Extended Bose–Hubbard model on the triangular lattice at fixed chemical potential: moment bootstrap

Each site of the infinite triangular lattice holds any number of bosons, n = b†b. A site has 6 neighbours.
H = −Σ_⟨ij⟩ (b_i†b_j + h.c.) + (2/3) Σ_⟨ij⟩ n_i n_j + 6 Σ n_i(n_i − 1) − 6 Σ n_i.
Bound e, the lowest energy per site over all particle numbers.

Bounds and proved ranges are rounded outwards (lower ends down, upper ends up). Gaps come from the rounded bounds.

For a first lower bound, dropping (b_i − b_j)†(b_i − b_j) ≥ 0 and n_i n_j ≥ 0 from every bond leaves 6n(n − 1) − 12n on each site. For n = 0, 1, 2, … this convex function starts 0, −12, −12, 0, so e ≥ −12.

Trial states give the upper bounds −6.273 from a mean-field product with ⟨n⟩ = 0.97 and |⟨b⟩| = 0.88; −6.348 from a product of clusters of 4 sites.

The bootstrap works with the moments of a large periodic lattice's ground state, which stays a ground state when averaged over the space group, complex conjugation and the global phase. Let 1 be a neighbour of site 0, and average over the choices. Then
e = −6⟨n⟩ + 6⟨b†²b²⟩ − 6⟨b₀†b₁⟩ + 2⟨n₀n₁⟩.
Minimizing this under constraints that the ground state obeys gives a lower bound. For any operators O, the matrix ⟨O†O′⟩ is positive (positivity), and ⟨[H, O]⟩ = 0 (stationarity). As no O can lower the energy, the matrix G(O, O′) = ½⟨O†[H, O′] + O′†[H, O]⟩ is positive too (stability). For example,
G(b, b) = 6⟨n⟩ − 12⟨b†²b²⟩ + 6⟨b₀†b₁⟩ − 4⟨n₀n₁⟩
G(b†, b†) = −6 + 22⟨n⟩ + 12⟨b†²b²⟩ − 6⟨b₀†b₁⟩ + 4⟨n₀n₁⟩
G(n, n) = 6⟨b₀†b₁⟩
G(b², b²) = −24⟨b†³b³⟩ + 12⟨b₀†²b₀b₁⟩ − 8⟨b₀†²b₁†b₀²b₁⟩
G(b†b², b†b²) = −6⟨b†²b²⟩ − 30⟨b†³b³⟩ − 12⟨b†⁴b⁴⟩ + 12⟨b₀†²b₀b₁⟩ − 4⟨b₀†²b₁†b₀²b₁⟩ + 6⟨b₀†³b₀²b₁⟩ − 4⟨b₀†³b₁†b₀³b₁⟩
G(b†², b†²) = 160⟨n⟩ + 144⟨b†²b²⟩ + 24⟨b†³b³⟩ − 24⟨b₀†b₁⟩ + 32⟨n₀n₁⟩ − 12⟨b₀†²b₀b₁⟩ + 8⟨b₀†²b₁†b₀²b₁⟩
G(b, b†b²) = −6⟨b†²b²⟩ − 12⟨b†³b³⟩ + 6⟨b₀†²b₀b₁⟩ − 4⟨b₀†²b₁†b₀²b₁⟩

The first rung is positivity for the operators 1, b₀², b₀³, and b, b† and n on site 0 and its 6 neighbours. Later rungs add stationarity and stability, which grow with the moments in use, and these groups of operators with their adjoints (not counting any that the first rung has):
hops (12 operators): b_i†b_j, n_j on bonds at site 0
far (24 operators): b within two steps
cubics (62 operators): b_i, n_i b_i, n_i b_j, b_i†b_j² on the hops' bonds
pairs (25 operators): b_i², b_i b_j there
quartics (37 operators): b_i†²b_i², b_i†²b_i b_j, n_i n_j there
integers: ⟨O†(n₀ − m)(n₀ − m − 1)O′⟩ is positive, for m = 0…3 and O of degree 2 or less
Each dual certificate is checked in interval arithmetic. Its residual is controlled by a priori bounds ⟨b†ᵏbᵏ⟩ ≤ 2.0, 2.0, 1.5, 1.4, … for k = 1, 2, …, which follow from G(bᵏ, bᵏ) ≥ 0.

Each row keeps the earlier constraints. Where there was a choice, the first column shows the gap that each candidate would leave, and the best was taken. Gaps to −6.348 are relative to the size of the best trial state's hopping energy, which is 4.69.
gap if added | added | moments | largest matrix | e ≥ | gap | seconds (other candidates excluded)
– | first rung | 9 | 8 | −10.126 | 81% | 0.03
– | stationarity and stability | 24 | 8 | −10.126 | 81% | 0.03
hops 19%, far 81%, cubics 20%, pairs 81%, quartics 78%, integers 78% | hops | 82 | 20 | −7.247 | 19% | 0.07
far 19%, cubics 12%, pairs 14%, quartics 11%, integers 19% | quartics | 206 | 57 | −6.883 | 11% | 0.3
far 11%, cubics 10%, pairs 11%, integers 11% | cubics | 591 | 57 | −6.815 | 10% | 2
far 8.1%, pairs 9.9%, integers 9.8% | far | 858 | 57 | −6.729 | 8.1% | 5
pairs 8.1%, integers 8.0% | integers | 858 | 57 | −6.721 | 8.0% | 5
– | pairs | 859 | 57 | −6.718 | 7.9% | 6
The last rung has 41 stationarity equations. Its gap is 14% without stability, 11% without hops, 10% without cubics, 9.7% without far, 9.0% without quartics, 8.1% without integers, 8.0% without pairs and still 7.9% without stationarity.

Some optimal moments of the first and last rungs follow. They are uncertified, and quantities at an optimum use their unrounded values. Extremizing a moment on the last rung, with the energy held below the best trial state's, proves a range for it. A dash marks a first-rung moment that isn't in e, or a range that wasn't calculated.
moment | first rung | last rung | proved range
⟨n⟩ | 1.12 | 0.99 | 0.88 to 1.09
⟨b†²b²⟩ | 0.14 | 0.38 | 0.22 to 0.50
⟨b₀†b₁⟩ | 1.12 | 0.81 | 0.62 to 0.89
⟨n₀n₁⟩ | 1.266 | 0.918 | –
⟨b†³b³⟩ | – | 0.058 | –
At the last optimum, G(b, b†b²)² ≤ G(b, b) G(b†b², b†b²) reads 1.04² ≤ 2.61 × 1.60. The bounds leave open whether the density is exactly 1. In all, −6.718 ≤ e ≤ −6.348. Fitted to the last rung's moments, the operator A ≈ b₀ + 0.96n₀b₀ − 0.27 Σ_j b_j + 0.035n₀ Σ_j b_j − 0.039 Σ_j n_j b_j has ⟨A†A⟩ = 0.00098 before rounding, against 0.99 for its first term alone, so its square is a nearly tight constraint.

With stationarity, stability, hops, quartics and cubics added, at other chemical potentials:
coefficient of Σ n | e ≥ | trial state's e | ⟨n⟩
0 | −2.05 | −1.73 | 0.43 to 0.69
−3 | −4.14 | −3.72 | 0.64 to 0.92
−9 | −10.08 | −9.56 | 1.02 to 1.31
−12 | −13.92 | −13.35 | 1.22 to 1.50